Three-photon Rabi model: can a converged truncation be trusted?

A doublet (σz = ±1, σ₊ = σ₋† = |↑⟩⟨↓|) couples to an untruncated oscillator a. In units of a's quantum,
H = a†a + 2.5σz + 0.08(a³ + a†³)(σ₊ + σ₋).
Among the states that H connects to |0,↓⟩ (no quanta), the lowest level seems to settle when a few are kept. Is that plateau the sector's ground energy?

Bounds are rounded outwards (lower ones down, upper ones up).

a³σ₊ annihilates |0,↓⟩, and a†³σ₊ and a†³σ₋ alternately generate |0,↓⟩, |3,↑⟩, |6,↓⟩, |9,↑⟩, |12,↓⟩, …. In this chain d(n) = ⟨n|H|n⟩ and β(n) = ⟨n−1|H|n⟩², counting sites from 0.
|6j,↓⟩: d(2j) = 6j − 2.5, β(2j) = 0.0064(6j)(6j−1)(6j−2).
|6j+3,↑⟩: d(2j+1) = (6j+3) + 2.5 = 6j + 5.5, β(2j+1) = 0.0064(6j+3)(6j+2)(6j+1).
Thus d = −2.5, 5.5, 3.5, 11.5, 9.5, 17.5, 15.5, 23.5, … and β = 0, 0.0384, 0.768, 3.2256, 8.448, 17.472, 31.3344, 51.072, ….

Cut after sites 1, 2, 3, 4, 6 and 8, the chain gives the upper bounds −2.50479712, −2.50487496, −2.50487812, −2.50487829, −2.50487831 and −2.50487831.

Further along, a flat wave of alternating sign has about this energy:
n | (d(n) + d(n+1))/2 | β(n+1) | β(n+2) | mean d minus both √β
2 | 7.5 | 3.2256 | 8.448 | 2.80
4 | 13.5 | 17.472 | 31.3344 | 3.72
10 | 31.5 | 209.5104 | 274.176 | 0.467
20 | 61.5 | 1524.9024 | 1757.184 | −19.5
40 | 121.5 | 11620.6464 | 12499.2 | −98.1
100 | 301.5 | 176277.1584 | 181582.848 | −544
200 | 601.5 | 1396266.2784 | 1417244.928 | −1771

Far out, d grows as 6j and √β as √1.3824·j^(3/2). Put the amplitudes 1, −1, … on the 2 sites from n = 2j, which have one link between them. The energy is (Σd − 2Σ√β)/2:
j | Σd | Σ√β ≥ | energy ≤
5 | 63 | 14.47 | 17.1
25 | 303 | 149.91 | 1.6
50 | 603 | 419.85 | −118.3
100 | 1203 | 1181.63 | −580.1
500 | 6003 | 13158.48 | −10156.9
Its leading term is (0 − 2·√1.3824/2)j^(3/2) ≈ −1.18j^(3/2), which tends to −∞. So H has no lower bound in this sector, and −2.50487831 is not a ground-state energy.

Longer cuts give −2.50487831 after site 12, −4.5 after site 20 and −66 after site 40.